Grand potential of free fermions on the square-centred square–octagon lattice with two types of bond at T = 1

The infinite square-centred square–octagon lattice has sites A to E in each cell (r₁,r₂). With a bare letter meaning cell 0, the bonds of type 1 are the translates of A–B, A–C, A–D, B–C, B–E, C–D, C–E and D–E; those of type 2 are the translates of A–E(0,−1) and B–D(−1,0). Spinless fermions hop with the one-particle matrix h, whose elements are −2 on type 1 and −1 on type 2, with site energies −1 on A, B, D, E and 1 on C measured from the chemical potential. With Boltzmann's constant 1, bound W = −3/10 − T ln 2 − Ω, where Ω is the grand potential per site.

Bounds are rounded outwards (lower ones down, upper ones up), and the gaps between them come from the printed numbers. The factor by which the site weights grow is rounded up to a multiple of 1/2.

Over h's eigenvalues ε, Ω = ⟨ε⟩/2 − T⟨ln 2cosh(ε/2T)⟩. So W is the mean of g(x) = ln cosh((1/2)√x) over the spectrum of x = h². As a sum of T ln(1 + x/ν²) over Matsubara frequencies ν, g has derivatives of alternating sign. The absolute entries of h map the site weights (5, 5, 6, 5, 5) to (42, 42, 46, 42, 42), at most 17/2 times as much, so x ≤ 289/4.

Summing the squares in a row of hᵏ gives the diagonal of h²ᵏ.
At A, B, D and E, h²: 3×2² + 2×1² = 14; h⁴: 14² + 12² + 3×8² + 6×2² = 556; h⁶: 2×78² + 76² + 64² + 60² + 28² + 2×12² + 5×10² + 6×4² + 2×2² = 27316.
At C, h²: 4×2² + 1² = 17; h⁴: 17² + 4×8² + 4×2² = 561; h⁶: 4×76² + 47² + 4×10² + 12×4² = 25905; h⁸: 561² + 4×484² + 4×110² + 12×32² + 4×24² + 8×4² = 1314865.

For k = 0, 1, …, the moments mₖ = ⟨xᵏ⟩ begin 1, 73/5, 557, 135169/5, 6964481/5, 366278913/5, 3898767821. The means of (289/4 − x)xᵏ begin 1153/20, 9957/20, 264189/20, 11205917/20, 547619357/20, 27879249437/20.

A Gauss, Radau or Lobatto rule replaces the spectrum by a few weighted nodes with the same moments up to order K, fixing none, one or both ends of x's range as nodes. The others are the roots of a polynomial that is orthogonal under the weight which vanishes at those ends. The rule integrates a Hermite interpolant of g, whose remainder has one sign, so rules with a node at 0 give lower bounds and the others upper bounds.
K = 1: Lobatto gives 0.7979 g(0) + (292/1445) g(289/4), so W ≥ 0.718.
   Gauss gives g(73/5), so W ≤ 1.240.
K = 2: Radau gives 0.6173 g(0) + 0.3827 g(2785/73), so W ≥ 0.917.
   Radau gives 0.90624 g(8.6357) + 0.09376 g(289/4) ≈ 0.7502 + 0.3335, so W ≤ 1.084.
K = 3: Lobatto gives 0.5382 g(0) + 0.41043 g(26.533) + 0.05135 g(289/4) ≈ 0 + 0.7749 + 0.1827, so W ≥ 0.957.
   Gauss, from the roots of 2149x² − 118135x + 527778, gives 0.7853 g(4.905) + 0.2147 g(50.07) ≈ 0.407 + 0.611, so W ≤ 1.018.
K = 4: Radau, from the roots of 263889x² − 16495181x + 140677628, gives 0.3329 g(0) + 0.48187 g(10.189) + 0.1852 g(52.32) ≈ 0 + 0.454 + 0.542, so W ≥ 0.996.
   Radau, from the roots of x² − 50.080x + 203.35, gives 0.7641 g(4.457) + 0.21977 g(45.623) + 0.01616 g(289/4) ≈ 0.3643 + 0.5901 + 0.0575, so W ≤ 1.012.

Gaps are relative to the last row's midpoint, W ≈ 1.00, and some odd K are skipped.
K | W ≥ | W ≤ | gap/W
5 | 0.9987 | 1.0048 | 0.61%
6 | 1.0002 | 1.0028 | 0.26%
7 | 1.00055 | 1.00146 | 0.091%
8 | 1.00104 | 1.00136 | 0.032%
10 | 1.001160 | 1.001220 | 0.0060%
12 | 1.0011755 | 1.0011834 | 0.00079%
14 | 1.0011785 | 1.0011802 | 0.00017%
15 | 1.00117869 | 1.00117919 | 5.0×10⁻⁵%
These rules and 20 exact moments took 0.2 s. The high-temperature series begins with about 1.8250 − 2.9010 + 9.3867 − 36.705 ≈ −28.39, with growing terms. Over a range of T, K = 8 gives:
T | W ≥ | W ≤
4 | 0.418314 | 0.418315
2 | 0.702080 | 0.702082
1 | 1.00104 | 1.00136
1/2 | 1.2309 | 1.2379
1/4 | 1.364 | 1.392

Now reverse the hopping's sign on the A–C bonds.
At A, h²: 3×2² + 2×1² = 14; h⁴: 14² + 8² + 4² + 6×2² = 300; h⁶: 2×54² + 2×28² + 20² + 3×10² + 8×4² + 4×2² = 8244.
At B and D, h²: 3×2² + 2×1² = 14; h⁴: 14² + 12² + 8² + 6×2² = 428; h⁶: 68² + 62² + 54² + 32² + 2×28² + 2×12² + 2×10² + 6×4² + 5×2² = 14580.
At C, h²: 4×2² + 1² = 17; h⁴: 17² + 2×8² + 4×2² = 433; h⁶: 2×68² + 44² + 28² + 17² + 10² + 6² + 12×4² + 2×2² = 12593.
At E, h²: 3×2² + 2×1² = 14; h⁴: 14² + 3×8² + 4² + 6×2² = 428; h⁶: 64² + 2×62² + 44² + 28² + 20² + 2×10² + 6² + 8×4² + 4×2² = 15284.
The moments become 1, 73/5, 2017/5, 65281/5, 2247937/5, 80490753/5, …, first differing at m₂. With the same K for both models, it takes K = 3 to prove that this lowers Ω, by W ≥ 1.042 against the old bound, W ≤ 1.018.